Closed-form bounds for a C₁₄H₁₄ hydrocarbon with one hexagon in the Hubbard model

The molecule is C₁₄H₁₄, with the SMILES C=Cc1ccc(C=C)c(C=C)c1C=C. Its 14 carbons, numbered in that order, have one π orbital each, and the 14 bonds are 1–2–…–8, 9–10–11, 12–13–14, 3–12, 6–9 and 9–12. The Hamiltonian is H = −t Σ hᵢⱼ + U Σ nᵢ↑nᵢ↓, where hᵢⱼ = Σσ (c†ᵢσ cⱼσ + h.c.) hops along a bond. Here t = 1 and U = 2, so energies are in units of t.

We bracket E₀, the lowest energy of this finite lattice model with 14 π electrons, from the bond graph and its spectrum. Working figures are rounded, while bounds come from interval arithmetic.

Bounds are rounded outwards (lower ones down, upper ones up), and working figures to the nearest. Gaps and percentages come from the printed bounds, and a percentage after “at least” is rounded down.

The graph is bipartite, with the seven atoms 1, 3, 5, 7, 9, 11 and 13 on one sublattice and seven on the other, so by Lieb's theorem the ground state has spin 0. Its adjacency matrix A has no zero eigenvalues, and the eigenvalues are ±x, where y = x² solves y⁷ − 14y⁶ + 73y⁵ − 183y⁴ + 234y³ − 148y² + 41y − 4 = 0. So x = 2.38131, 1.74546, 1.52003, 1.20133, 1, 0.53656 and 0.49110. Dropping the repulsion gives E₀ ≥ −2Σx ≥ −17.752.

Langer and Mattis's bound splits H − 7 by spin, into two copies of Tσ + 0.5Σsᵢ(nᵢσ − ½), where Tσ is one spin's hopping and sᵢ = 2nᵢ,−σ − 1 = ±1 is conserved. With s the diagonal matrix of those signs, each is at least −½tr√(A² + 0.25 − 0.5(As + sA)). Changing sign on one sublattice reverses only the last term, so by concavity it can be dropped:
E₀ ≥ 7 − tr√(A² + 0.25) ≈ 7 − 2(2.4332 + 1.8157 + 1.6002 + 1.3012 + 1.1180 + 0.7334 + 0.7008) = −12.4050, and the certified bound is E₀ ≥ −12.406.

Counting closed walks avoids the eigenvalues. From tr A² = 28, Jensen's inequality gives E₀ ≥ 7 − 14√(2 + 0.25) ≥ −14.000. The graph has 14 bonds, 18 two-bond paths, 25 three-bond paths, four three-armed stars and one 6-cycle, so tr A⁴ = 2×14 + 4×18 = 100 and tr A⁶ = 2×14 + 12×18 + 6×25 + 12×4 + 12×1 = 454. The Gauss rule with these moments of y = x² has nodes at the roots of 154y² − 889y + 678, 0.9043 and 4.8684, with weights 10.1304 and 3.8696. It can only overestimate √(y + 0.25), whose fourth derivative is negative, so E₀ ≥ −12.639, which recovers 85% of the 1.594 that Jensen lost.

For upper bounds, let the two spins fill the negative levels of −A with opposite staggered potentials ±Δ. At Δ = 0.2, with ω = √(x² + Δ²), each eigenvalue ±x contributes −x²/ω to the hopping energy and Δ/ω to the total staggered moment.

x | eigenvalues | ω | x²/ω | Δ/ω
2.38131 | 2 | 2.3897 | 2.3729 | 0.0837
1.74546 | 2 | 1.7569 | 1.7341 | 0.1138
1.52003 | 2 | 1.5331 | 1.5071 | 0.1305
1.20133 | 2 | 1.2179 | 1.1850 | 0.1642
1.00000 | 2 | 1.0198 | 0.9806 | 0.1961
0.53656 | 2 | 0.5726 | 0.5028 | 0.3493
0.49110 | 2 | 0.5303 | 0.4548 | 0.3771

The hopping energy is −17.4746, and the moment per atom is m = 0.20210. Each atom's double occupancy is (1 − mᵢ²)/4, and uneven moments only lower the total, so this spin-density wave's repulsion is at most 7(1 − m²) ≈ 6.7141, and E₀ ≤ −10.760. A self-consistent unrestricted determinant reaches −10.784, with |n↑ − n↓| = 0.41 (11, 14), 0.40 (1, 8), 0.27 (2, 7, 10, 13), 0.23 (4, 5), 0.22 (9, 12) and 0.20 (3, 6) on the atoms in brackets.

The free determinant Φ can also be mixed with Σ(nᵢ↑ − ½)(nᵢ↓ − ½)Φ. Φ's bond orders pᵢⱼ = (sign A)ᵢⱼ are 0.899 (1–2), 0.426 (2–3), 0.601 (3–4), 0.557 (3–12), 0.684 (4–5), 0.433 (9–10), 0.569 (9–12) and 0.895 (10–11) up to symmetry. Before rounding, they have Σp⁴ = 3.5486 over all pairs and Σp³ = 4.4888 over bonds. By Wick's theorem the new state has norm² v = (14 + 2×3.5486)/16 = 1.3186, and lies (17.7516 + 2×4.4888)/(4v) = 5.0677 above Φ. This two-state mixture has about −10.7516 + 2.53385 − √(2.53385² + 4v), and gives E₀ ≤ −11.637.

With the two-state mixture, −12.406 ≤ E₀ ≤ −11.637, a gap of 6.6% of that state's binding energy from separate atoms. A matrix-product state of bond dimension 200 reaches −11.894, so at least 33% of that gap is on the upper side. The ground state is also a trial state at any other U′, with energy E₀ + (U′ − 2)D, where D = Σ⟨nᵢ↑nᵢ↓⟩. Langer and Mattis's bound is −14.698 at U′ = 1 and −9.927 at U′ = 3.5, so (−9.927 + 11.894)/1.5 ≤ D ≤ (−11.894 + 14.698)/1. The mean double occupancy D/14 therefore lies between 0.093 and 0.201.